Stark shift of formyl bromide at 150 kV/cm

Treat formyl bromide (SMILES O=CBr) as a rigid rotor with principal axes a, b and c, ignoring nuclear spin. Its calculated dipole (B3LYP/def2-TZVPPD) is 0.13 D along the a axis and 1.77 D along the b axis. With no angular momentum about the field, a state is a function of the field's direction n = (x, y, z) in the frame (a, b, c). In GHz, with its rounded rotational constants, a coupling of 0.5034 per D·kV/cm and L = −i n×∇ on the unit sphere,

H = 75.4 L_x² + 3.99 L_y² + 3.79 L_z² − 10x − 134y.

Bound its lowest eigenvalue E, and how well 150 kV/cm orients the dipole. All claims are about this model, not about experiment.

Bounds, including derived ones and any figure marked "at least", are rounded outwards (lower ones down, upper ones up), and the field term's minimum is rounded down. Gaps and percentages come from the printed bounds.

The field term alone gives E ≥ −134.373. To use the kinetic energy, take Barta's bound E ≥ min Hψ/ψ with ψ = exp(k·n). The linear part of this local energy is (7.78k_x − 10)x + (79.19k_y − 134)y, when k_z = 0, and the rest is −75.4(n×k)_x² − 3.99(n×k)_y² − 3.79(n×k)_z². Cancelling the linear part, with k ≈ (1.29, 1.69, 0), proves E ≥ −223, worse than before. The better choice k = (0, 0.8, 0) has

Hψ/ψ ≈ −10x − 70.65y − 2.43x² − 48.26z².

Add 48.3(x² + y² + z² − 1), which is zero, and complete the squares:

45.87(x − 0.109)² + 48.3(y − 0.7313)² + 0.044z² − 74.68.

Done in exact fractions, this gives E ≥ −74.7.

From above, k = (0.3, 1.2, 0) has |⟨n⟩| = coth 2|k| − 1/(2|k|) = 0.61007, with |k| = 1.2369, and energy (0.61007/1.2369)(3.89·0.3² + 39.595·1.2² − 10·0.3 − 134·1.2). Hence E ≤ −52.4.

For a convergent ladder, keep the spherical harmonics up to J, and within the rest replace the field term by its minimum, about −134.373. That lowers H and leaves only shell J + 1 coupled; higher shells lie above 3.79(J + 2)(J + 3) − 134.373. At J = 0 the coupled levels solve E = −10²/[3(−126.6 − E)] − 134²/[3(−55.2 − E)], the rest of shell 1 lies at −55.0, and the bound is the least of all these.

J | lower | Ritz (upper) | gap/|E| | time
0 | −128 | 0 | 223% | 4 ms
1 | −120 | −47 | 127% | 7 ms
2 | −99 | −55 | 77% | 7 ms
3 | −70 | −57 | 23% | 7 ms
4 | −57.502 | −57.421 | 0.14% | 9 ms
5 | −57.4504 | −57.4469 | 0.0061% | 10 ms
6 | −57.44858 | −57.44846 | 0.00021% | 10 ms
7 | −57.448530 | −57.448527 | 5.2×10⁻⁶% | 10 ms

So the exponentials miss E by 30% from below and 8.8% from above, and the ladder passes them at J = 3 and J = 2. Second-order perturbation theory, −(10²/7.78 + 134²/79.19)/3 = −79.9, is too low by at least 22. Harmonic libration about the field, with quanta 31.91 and 142.0, gives half their sum less 134.373, or −47.42, too high by at least 10. Taken alone, the dipole along a gives [−3.3103, −3.3102] and the dipole along b gives [−56.945, −56.944]; their sum is too low by at least 2.8.

E is concave in the field, and its slope against the relative field is −√(10² + 134²)⟨cos⟩, for the angle between dipole and field. At 148.5 and 151.5 kV/cm it is at least −56.5602 and −58.3397, against at most −57.4485 midway. So (−56.5602 + 57.4485)/0.01 ≤ √(10² + 134²)⟨cos⟩ ≤ (−57.4485 + 58.3397)/0.01, and for formyl bromide ⟨cos⟩ lies in [0.6610, 0.6633]. The last Ritz state has ⟨n⟩ = (0.101, 0.657, 0), uncertified, for a dipole along (0.074, 0.997, 0). The next eigenvalue of this H, 7.78 above E without a field, lies in [−31.85883, −31.85877] by the last row's matrices, which is 25.5896 to 25.5898 above it.

Gaps and ratios use the printed bounds unless stated. Intermediate decimals and uncertified values are each rounded from full precision, but the libration estimate uses the printed ones. The comparisons with E use the table's best bounds, which are tighter than the worked exponentials'.